Ground-state bootstrap of coupled anharmonic modes

On the whole of ℝ³, with ħ = 1, H = ½(p_x² + p_y² + p_z²) + V and
  V = 0.5x² + y⁴ + z⁴ + 2xy − 0.5xyz.
Bound the ground energy E₀ on both sides.

Bounds, including derived ones, are rounded outwards (lower ones down, upper ones up). Widths, growth factors and percentages come from the printed numbers, and keep two significant digits.

The ground state is invariant under (x, y) → (−x, −y). The partial derivatives of V are
  V_x = −0.5yz + x + 2y
  V_y = 4y³ − 0.5xz + 2x
  V_z = 4z³ − 0.5xy
Stationarity, ⟨[H, O]⟩ = 0, gives
  O = xp_x: ⟨p_x²⟩ = −0.5⟨xyz⟩ + ⟨x²⟩ + 2⟨xy⟩
  O = yp_y: ⟨p_y²⟩ = 4⟨y⁴⟩ − 0.5⟨xyz⟩ + 2⟨xy⟩
  O = zp_z: ⟨p_z²⟩ = 4⟨z⁴⟩ − 0.5⟨xyz⟩
  O = p_z: 4⟨z³⟩ − 0.5⟨xy⟩ = 0
  O = xp_y − yp_x: 4⟨xy³⟩ − 0.5⟨x²z⟩ + 0.5⟨y²z⟩ + 2⟨x²⟩ − ⟨xy⟩ − 2⟨y²⟩ = 0
So E₀ = ⟨ε⟩, with ε = 3y⁴ + 3z⁴ − 1.25xyz + x² + 4xy.

Every state has ⟨O†O⟩ ≥ 0, and the ground state also has ⟨O†[H, O]⟩ ≥ 0, as O cannot lower its energy. For O = ∂_x + W, with a polynomial W, these are ⟨P⟩ ≥ 0 and ⟨N⟩ ≥ 0, where
  P = xV_x + W² − W_x, N = ½V_xx − 2WV_x + 0.5|∇W|², and likewise in the other variables.

From below:
  O = ∂_x + 0.5x + 0.8y − 0.2yz: P₁ = 0.04y²z² − 0.7xyz − 0.32y²z + 1.25x² + 2.8xy + 0.64y² − 0.5
  O = ∂_y + 0.8x + 1.8y − 0.4yz: P₂ = 4y⁴ + 0.16y²z² − 1.14xyz − 1.44y²z + 0.64x² + 4.88xy + 3.24y² + 0.4z − 1.8
  O = ∂_z − 0.4 + z + 0.8y² − 0.6z²: P₃ = 0.64y⁴ − 0.96y²z² + 4.36z⁴ − 0.5xyz + 1.6y²z − 1.2z³ − 0.64y² + 1.48z² + 0.4z − 0.84
  ε − 0.5P₁ − 0.5P₂ − 0.5P₃ = 0.68y⁴ + 0.38y²z² + 0.82z⁴ − 0.08xyz + 0.08y²z + 0.6z³ + 0.055x² + 0.16xy − 1.62y² − 0.74z² − 0.4z + 1.57
This equals 0.37 + Σ vᵀGv, where the positive pivots of G's Gaussian elimination show that it is a sum of squares:
  v = (z², y², z, 1), G = [0.82, 0.171, 0.3, −0.43; 0.171, 0.68, 0.098, −0.87; 0.3, 0.098, 0.12, −0.2; −0.43, −0.87, −0.2, 1.2], pivots ≈ 0.82, 0.64, 0.0083, 0.029
  v = (yz, x, y), G = [0.038, −0.04, −0.058; −0.04, 0.055, 0.08; −0.058, 0.08, 0.12], pivots ≈ 0.038, 0.013, 0.0036
Hence E₀ ≥ 0.37.

Give weight 1 to y and z and weight 2 to x and each momentum. Both conditions, for all O up to a total weight, and stationarity, for products of two such O, form a semidefinite program in the moments. Its least and greatest ⟨H⟩ bound E₀, and its duals are checked exactly. The width between the bounds is relative to the zero-point energy, E₀ − min V ≈ 3.09.

constraints | free moments | lower | upper | width | seconds
⟨V⟩ with position moments only | 11 | −1.6722 | none | — | 0.02
weight 2, without ⟨O†[H, O]⟩ ≥ 0 | 10 | 0.48 | none | — | 0.04
weight 2 (10 operators) | 13 | 0.48 | 1.93 | 0.47 | 0.06
weight 3 (22 operators) | 38 | 1.339 | 1.60 | 0.084 | 0.1
weight 4 (49 operators) | 77 | 1.4196 | 1.464 | 0.014 | 0.9
weight 5 (91 operators) | 160 | 1.42254 | 1.4256 | 9.9×10⁻⁴ | 10
weight 6 (168 operators) | 267 | 1.4226715 | 1.4226746 | 1.0×10⁻⁶ | 110

Trial states give E₀ ≤ 1.68 (Hartree product) and E₀ ≤ 1.4226728 (24 oscillator states a variable). The bootstrap's upper bound passes the first at weight 3.

With constraints left out at weight 4, each bound's distance from the opposite end of the best interval, [1.4226715, 1.4226728], grows by the factor in brackets:

restriction | lower | upper
momenta appear in no product | 1.26 (×53) | 1.92 (×12)
no product of two momenta | 1.402 (×6.7) | 1.483 (×1.5)
no O above weight 2 mixes three variables | 1.4190 (×1.2) | 1.467 (×1.1)
⟨O†O⟩ only without momenta | 0.39 (×340) | 1.57 (×3.6)
⟨O†[H, O]⟩ ≥ 0 only to weight 3, stationarity kept | 1.342 (×26) | 1.60 (×4.3)

The same constraints bound other means. The further columns are uncertified.

mean of | certified at weight 4 | a loose optimum at weight 2, without ⟨O†[H, O]⟩ ≥ 0 | Hartree product state
z | [−0.185, −0.135] | −0.21 | −0.21
x² | [2.13, 2.88] | 4.51 | 3.16
y² | [0.58, 0.71] | 1.14 | 0.78
z² | [0.311, 0.327] | 0.42 | 0.32
xy | [−1.18, −0.85] | −1.97 | −1.27
y²z² | [0.198, 0.251] | 0.48 | 0.25
x²z² | [0.75, 1.06] | not fixed | 1.01
x⁴ | [11.1, 16.7] | not fixed | 15.84
p_x² | [0.296, 0.354] | 0.25 | 0.50

O = x − 0.61y − 0.03xz + 0.04yz + 0.09y³ has zero mean, ⟨O[H, O]⟩ ≤ 0.6256 and ⟨O²⟩ ≥ 3.2085, so E₁ − E₀ ≤ 0.195 (diagonalization gives 0.157). The variance of x is at least 2.13, so the dipole sum rule makes its polarizability at least 4 × 2.13² ≥ 18.147. A Gaussian with variances 0.5, 0.16 and 0.26, centred at (−1.6, 0.78, −0.19), gives E₀ ≤ 1.719, above the best upper bound by 9.6% of the zero-point energy.